A sum of squares for the transverse-field Ising model on an infinite chain with third-neighbour bonds

Each site has a spin ½ with Pauli matrices X, Y, Z, and a string is a product of these. H is the sum of h over all shifts of the site numbers. Enclose the ground-state energy per site, e₀, for
  (a) h = −Z₁Z₂ − 2Z₁Z₄ − 5X₁
  (b) h = −3Z₁Z₂ − 2Z₁Z₄ − 5X₁

Bounds are rounded outwards (lower ones down, upper ones up). Unless stated otherwise, percentages come from the rounded numbers as printed.

(a) Giving each term its own lowest eigenvalue, e₀ ≥ −8. The aim is to write the energy as a constant plus squares A†A, whose means cannot be negative. H is unchanged by shifts. Average the ground state over them, and write ≃ between operators that then have equal means. In A†A, two strings with real coefficients leave a cross term only if they commute, and a relative factor i reverses that. Take
  A₁ = 6 − 2Z₁Z₄ − Z₃Z₄ − 5X₄
    A₁² = 66 − 24Z₁Z₄ − 12Z₃Z₄ − 60X₄ + 4Z₁Z₃ ≃ 66 − 24Z₁Z₄ − 12Z₁Z₂ − 60X₁ + 4Z₁Z₃
Let W = A₁², and compare it with the energy term by term:
operator | coefficient in W | in 12h
Z₁Z₂ | −12 | −12
Z₁Z₄ | −24 | −24
X₁ | −60 | −60
Z₁Z₃ | 4 | 0
1 | 66 | 0
So 12h ≃ W − 66 − 4Z₁Z₃. As ⟨W⟩ ≥ 0 and no string's mean exceeds 1 in size, e₀ ≥ (−66 − 4)/12 = −35/6 ≥ −5.8334.

For an upper bound, start from the state with X₁ = X₂ = 1, repeated every two sites. With c = cos θ and s = sin θ, U = exp(iθG/2) has U†PU = cP + i·sPG if P anticommutes with G. Apply U, with all its repeats, in turn for
  G = Y₁Z₄, c₁ = 40/41, s₁ = 9/41
  G = Y₂Z₅, c₂ = 40/41, s₂ = 9/41
Only products of the fixed strings have nonzero means in the starting state, so ⟨Z₁Z₂⟩ = ⟨Z₂Z₃⟩ = 0, ⟨Z₁Z₄⟩ = s₁c₂ = 360/1681, ⟨X₁⟩ = ⟨X₂⟩ = c₁c₂ = 1600/1681, ⟨Z₂Z₅⟩ = c₁s₂ = 360/1681. The terms of h and of its shift by 1 give e₀ ≤ [−2·(360/1681) − 5·(1600/1681) − 2·(360/1681) − 5·(1600/1681)]/2 = −8720/1681 ≤ −5.1873.

Hence −5.8334 ≤ e₀ ≤ −5.1873, a gap of 12% of the trial energy's depth below the spectrum's mean (at 0). A ring of 12 sites gives −5.300 (uncertified).

(b) Term by term, e₀ ≥ −10. Average as before. Take
  A₁ = 8 − 2Z₁Z₂ − 2Z₂Z₃ − 2Z₂Z₅ − 5X₂ − Z₂Z₄
    A₁² = 102 − 32Z₁Z₂ − 32Z₂Z₃ − 32Z₂Z₅ − 80X₂ − 16Z₂Z₄ + 8Z₁Z₃ + 8Z₁Z₅ + 4Z₁Z₄ + 8Z₃Z₅ + 4Z₃Z₄ + 4Z₄Z₅ ≃ 102 − 56Z₁Z₂ − 28Z₁Z₄ − 80X₁ + 8Z₁Z₅
  A₂ = 10 − 4Z₂Z₅ − 2Z₄Z₅ − 6X₅ − 2Z₁Z₅ − Z₃Z₅
    A₂² = 161 − 80Z₂Z₅ − 40Z₄Z₅ − 120X₅ − 40Z₁Z₅ − 20Z₃Z₅ + 16Z₂Z₄ + 16Z₁Z₂ + 8Z₂Z₃ + 8Z₁Z₄ + 4Z₃Z₄ + 4Z₁Z₃ ≃ 161 − 72Z₁Z₄ − 12Z₁Z₂ − 120X₁ − 40Z₁Z₅
Let W = 6A₁² + A₂²:
operator | in W | in 120h
Z₁Z₂ | 6·(−56) − 12 = −348 | −360
Z₁Z₄ | 6·(−28) − 72 = −240 | −240
X₁ | 6·(−80) − 120 = −600 | −600
Z₁Z₅ | 6·8 − 40 = 8 | 0
1 | 6·102 + 161 = 773 | 0
So 120h ≃ W − 773 − 12Z₁Z₂ − 8Z₁Z₅. Thus e₀ ≥ (−773 − 12 − 8)/120 = −793/120 ≥ −6.6084.

For an upper bound, take these blocks side by side (unnormalized, with Z = 1 on ↑), repeated every two sites:
  4|↑⟩ + |↓⟩ on site 1, with ⟨X₁⟩ = 8/17, ⟨Z₁⟩ = 15/17
  4|↑⟩ + |↓⟩ on site 2, with ⟨X₂⟩ = 8/17, ⟨Z₂⟩ = 15/17
A term's mean is the product of its parts' means in the blocks. The terms of h and of its shift by 1 give e₀ ≤ [−3·(15/17)·(15/17) − 2·(15/17)·(15/17) − 5·(8/17) − 3·(15/17)·(15/17) − 2·(15/17)·(15/17) − 5·(8/17)]/2 = −1805/289 ≤ −6.2456.

Hence −6.6084 ≤ e₀ ≤ −6.2456, a gap of 5.8% of the trial energy's depth below the spectrum's mean (at 0). A ring of 12 sites gives −6.287. Of the unrounded lower bound's slack in that ring, in shares rounded to add up, the squares in turn hold 64%, 21%, and the leftover terms 15%.